Hydrogen in a spherical cavity with a harmonic potential: hypervirial bounds

In atomic units, H = −½∇² − 1/r + ½r² acts in the 3D continuum region r < 2, with ψ = 0 at r = 2. Use moments of the density to locate E, the lowest level with ℓ = 2, and its force on the wall at r = R = 2, meaning −∂E/∂R at fixed potential. Levels are counted within that sector.

Bounds, including intermediate ones, are rounded outwards (lower ones down, upper ones up), and the e at which the search starts is rounded down. Gaps come from the printed numbers.

With r = 2x and e = 8E, u = r × (radial function) obeys −u″ + Qu = eu, where Q = 6/x² − 4/x + 16x². Let ∫u² dx = 1 and w = u′(1)². For g(0) = 0, the commutator with g∂ + ∂g gives ⟨Dg⟩ = g(1)w, where Dg = ½g‴ + 2(e − Q)g′ − Q′g. So
  g = x: w = 2e + 4⟨1/x⟩ − 64⟨x²⟩
  g = x²: w = 4e⟨x⟩ − 12⟨1/x⟩ + 12 − 96⟨x³⟩
  g = x³: w = 6e⟨x²⟩ − 21 + 20⟨x⟩ − 128⟨x⁴⟩
  g = x⁴: w = 8e⟨x³⟩ − 24⟨x⟩ + 28⟨x²⟩ − 160⟨x⁵⟩
  g = x⁵: w = 10e⟨x⁴⟩ − 18⟨x²⟩ + 36⟨x³⟩ − 192⟨x⁶⟩
  g = x⁶: w = 12e⟨x⁵⟩ + 44⟨x⁴⟩ − 224⟨x⁷⟩
  g = x⁷: w = 14e⟨x⁶⟩ + 33⟨x⁴⟩ + 52⟨x⁵⟩ − 256⟨x⁸⟩
  g = x⁸: w = 16e⟨x⁷⟩ + 84⟨x⁵⟩ + 60⟨x⁶⟩ − 288⟨x⁹⟩
If Dg > 0 inside and g(1) ≤ 0, the two sides have opposite signs, so no level has that e. Dg is linear in e, so checking two energies excludes all between. The windows below are placed knowing the levels, from local-energy bounds.

The term ½r² is at least 0. Removing the wall at r = 2 lowers every level, to the Coulomb level n = 2 + 1 = 3, so E ≥ −1²/(2·3²) ≥ −0.05556. The search therefore starts at e = −1.

g = x − 2x² + x³ has g(1) = 0 and
  x·Dg = e(2x − 8x² + 6x³) + 28 − 45x + 20x² − 64x³ + 192x⁴ − 128x⁵.
At e = −1 that is 28 − 47x + 28x² − 70x³ + 192x⁴ − 128x⁵, whose coefficients of x^j(1 − x)^(5 − j) are 28, 93, 120, 12, 88, 3.
At e = 16 that is 28 − 13x − 108x² + 32x³ + 192x⁴ − 128x⁵, which stays above 1.3 on 0 < x < 1, coming closest near x = 0.75.
This excludes −1 ≤ e ≤ 16.

g = x − 4x³ + 3x⁴ has g(1) = 0 and
  x·Dg = e(2x − 24x³ + 24x⁴) + 4 + 84x − 152x² + 20x³ + 512x⁵ − 480x⁶.
At e = 16 that is 4 + 116x − 152x² − 364x³ + 384x⁴ + 512x⁵ − 480x⁶, which stays above 3.9 on 0 < x < 1, coming closest near x = 0.
At e = 21 that is 4 + 126x − 152x² − 484x³ + 504x⁴ + 512x⁵ − 480x⁶, which stays above 1.8 on 0 < x < 1, coming closest near x = 0.66.
This excludes 16 ≤ e ≤ 21.

g = 21x − 164x² + 685x³ − 1275x⁴ + 1028x⁵ − 295x⁶ has g(1) = 0 and
  x·Dg = e(42x − 656x² + 4110x³ − 10200x⁴ + 10280x⁵ − 3540x⁶) + 2052 − 16353x + 44300x² − 55548x³ + 52752x⁴ − 100660x⁵ + 204000x⁶ − 197376x⁷ + 66080x⁸.
At e = 21 that is 2052 − 15471x + 30524x² + 30762x³ − 161448x⁴ + 115220x⁵ + 129660x⁶ − 197376x⁷ + 66080x⁸, which stays above 2.9 on 0 < x < 1, coming closest near x = 1.
At e = 27 that is 2052 − 15219x + 26588x² + 55422x³ − 222648x⁴ + 176900x⁵ + 108420x⁶ − 197376x⁷ + 66080x⁸, which stays above 1 on 0 < x < 1, coming closest near x = 0.64.
This excludes 21 ≤ e ≤ 27.

g = 3x − 56x² + 467x³ − 2027x⁴ + 4605x⁵ − 5524x⁶ + 3320x⁷ − 788x⁸ has g(1) = 0 and
  x·Dg = e(6x − 224x² + 2802x³ − 16216x⁴ + 46050x⁵ − 66288x⁶ + 46480x⁷ − 12608x⁸) + 684 − 10479x + 57988x² − 139838x³ + 171156x⁴ − 193272x⁵ + 430768x⁶ − 931440x⁷ + 1237376x⁸ − 849920x⁹ + 226944x¹⁰.
At e = 45 that is 684 − 10209x + 47908x² − 13748x³ − 558564x⁴ + 1878978x⁵ − 2552192x⁶ + 1160160x⁷ + 670016x⁸ − 849920x⁹ + 226944x¹⁰, which stays above 0.94 on 0 < x < 1, coming closest near x = 0.74.
At e = 55 that is 684 − 10149x + 45668x² + 14272x³ − 720724x⁴ + 2339478x⁵ − 3215072x⁶ + 1624960x⁷ + 543936x⁸ − 849920x⁹ + 226944x¹⁰, which stays above 0.99 on 0 < x < 1, coming closest near x = 0.41.
This excludes 45 ≤ e ≤ 55.

Local-energy bounds show that the lowest level is the only one between e = 27 and 45, with the next Δ ≈ 47.2 higher. For each degree of g, linear programs extend chains of excluded windows inwards from those two values until the steps become small, each aimed part of the way to the known level and checked exactly. On what is left, any g with g(1) = 1 puts w between the extremes of Dg.
degree | new windows | e ≥ | e ≤ | gap/Δ | w ≥ | w ≤ | seconds
4 | 0 | 27 | 45 | 0.38 | 33 | 73 | 0.05
6 | 1 | 27 | 45 | 0.38 | 36 | 72 | 0.07
8 | 12 | 32.1 | 35.4 | 0.070 | 45.1 | 51.7 | 0.3
10 | 13 | 33.09 | 33.45 | 0.0076 | 47.05 | 47.78 | 0.4
12 | 12 | 33.267 | 33.304 | 7.8e-4 | 47.405 | 47.479 | 0.6
14 | 13 | 33.2820 | 33.2853 | 7.0e-5 | 47.4346 | 47.4412 | 0.7
The best of these give 4.16025 ≤ E ≤ 4.16067, and the force w/(2R³) = w/16 lies between 2.96466 and 2.96508.

The eigenfunction has e ≈ 33.28, ⟨1/x⟩ ≈ 1.718, ⟨x⟩ ≈ 0.6210 and ⟨x²⟩ ≈ 0.4063 (uncertified), so the first relation reads w ≈ 66.56 + 6.87 − 26.00 ≈ 47.4.